7 + 1 unequal charges on the sphere S² with the Coulomb repulsion 1/r

8 classical particles lie on the unit sphere in ℝ³: 7 of kind A with charge q = 1 and 1 of kind B with charge q = 2. A pair at chord distance r has the energy qq′ times 1/r. Enclose the lowest total energy E₀.

Bounds are rounded outwards (lower ones down, upper ones up). Unless stated otherwise, gaps come from the printed bounds.

With t = x·y = 1 − r²/2, two unit charges have f(t) = 1/(2 − 2t)^(1/2). The zonal polynomials of S² are P₁ = t, P₂ = (3t² − 1)/2, P₃ = (5t³ − 3t)/2, P₄ = (35t⁴ − 30t² + 3)/8, … By the addition theorem, Σ_ij z_i z_j P_k(t_ij) ≥ 0 for any weights z.

First take z = q. Then any h = Σ c_k P_k ≤ f with c₁, c₂, … ≥ 0 gives E₀ ≥ [81c₀ − 11h(1)]/2, as Σq = 9 and Σq² = 11. That is the Delsarte–Yudin problem for M = 81/11 ≈ 7.364 equal particles. If their low multipoles vanished, a particle's partners would have Σ t^j = M⟨t^j⟩ − 1, with the uniform average ⟨t^j⟩, that is −1, 1.4545, −1, 0.4727, … The best h of degree m touches f at the nodes t of their Gauss or Radau rule, with weights w, and proves 5.5 Σ w f. The table uses the unrounded t and w.
m | t (w) | f(t) | lower bound
1 | −0.157 (6.36) | 0.6573 | 23.00
2 | −1 (1.42), 0.085 (4.94) | 0.5000, 0.7391 | 24.002
3 | −0.770 (2.24), 0.175 (4.13) | 0.5315, 0.7787 | 24.211

A single h touches f at the same t for all pairs, whatever their charges. Instead give pairs of the kinds a and b their own h_ab = c_ab + Σ G_k[a, b] P_k ≤ f. If the matrices G_k are positive semidefinite, each multipole term T_k = ½ Σ_ij q_i q_j G_k[a_i, a_j] P_k(t_ij) is nonnegative, and E is a constant plus Σ_pairs qq′(f − h_ab) + Σ T_k. A certificate of degree 3, checked in interval arithmetic, is
h_AA = 0.80676 + 0.4665 P₁ + 0.2117 P₂ + 0.0635 P₃
h_AB = 0.77723 + 0.3912 P₁ + 0.1403 P₂ + 0.0265 P₃
The lone B has no pair of its own, and G_k[B, B] = 0.3281, 0.093, 0.0111. The G_k pass an exact positivity test, with determinants 2.1×10⁻⁵, 4.0×10⁻⁶, 2.6×10⁻⁶. The constant is qq′c_ab for each pair, less ½q² Σ_k G_k[a, a] for each particle:
E₀ ≥ 21 × 0.80676 + 14 × 0.77723 − 3.5 × 0.7417 − 2 × 0.4322 = 24.36283.

Semidefinite programs give the best certificates. The middle columns are the dual optimum's nearest shell with at least 0.05 partners, as t (partners), and are uncertified.
degree | A around A | A around B | lower bound | seconds
1 | −0.1 (6) | −0.239 (7) | 23.05 | 0.04
2 | 0.171 (4.63) | −0.053 (5.59) | 24.091 | 0.07
3 | 0.302 (3.59) | −0.022 (5.31) | 24.3644 | 0.09
4 | 0.291 (3.64) | 0.025 (4.87) | 24.3684 | 0.1
7 | 0.296 (3.58) | 0.021 (4.9) | 24.3719 | 0.2
14 | 0.296 (3.59) | 0.022 (4.88) | 24.3726 | 0.4

The best of 800 numerical descents (point group Cs) has its nearest pairs in these ranges (up to four in a row).
pairs | t (partners) | energy of all such pairs
A around A | 0.43 (0.29), 0.36 to 0.33 (2), 0.21 (0.57), 0.15 (0.57) | 15.18301
A around B | 0.14 (2), −0.004 (2), −0.22 (1), −0.85 (2) | 9.24084
So 24.3726 ≤ E₀ ≤ 24.4239. Relative to the correlation energy (the 10.58 saved over random positions), the gap is 2.0% with a single h of degree 3, and with matrices 13% at degree 1, 3.1% at 2, 0.56% at 3, 0.52% at 4, 0.49% at 7 and 0.48% at 14.

From unrounded values, the last gap comes from f − h on AA pairs (32%), T₇ (18%), f − h on AB pairs (15%), T₂ (14%) and other terms, each no larger (21% in all). In the degree-14 certificate, the top eigenvectors of G₁, G₂, …, times the charges, weight a B 1.66, 1.28, 0.63 times as much as an A, against the charge ratio 2.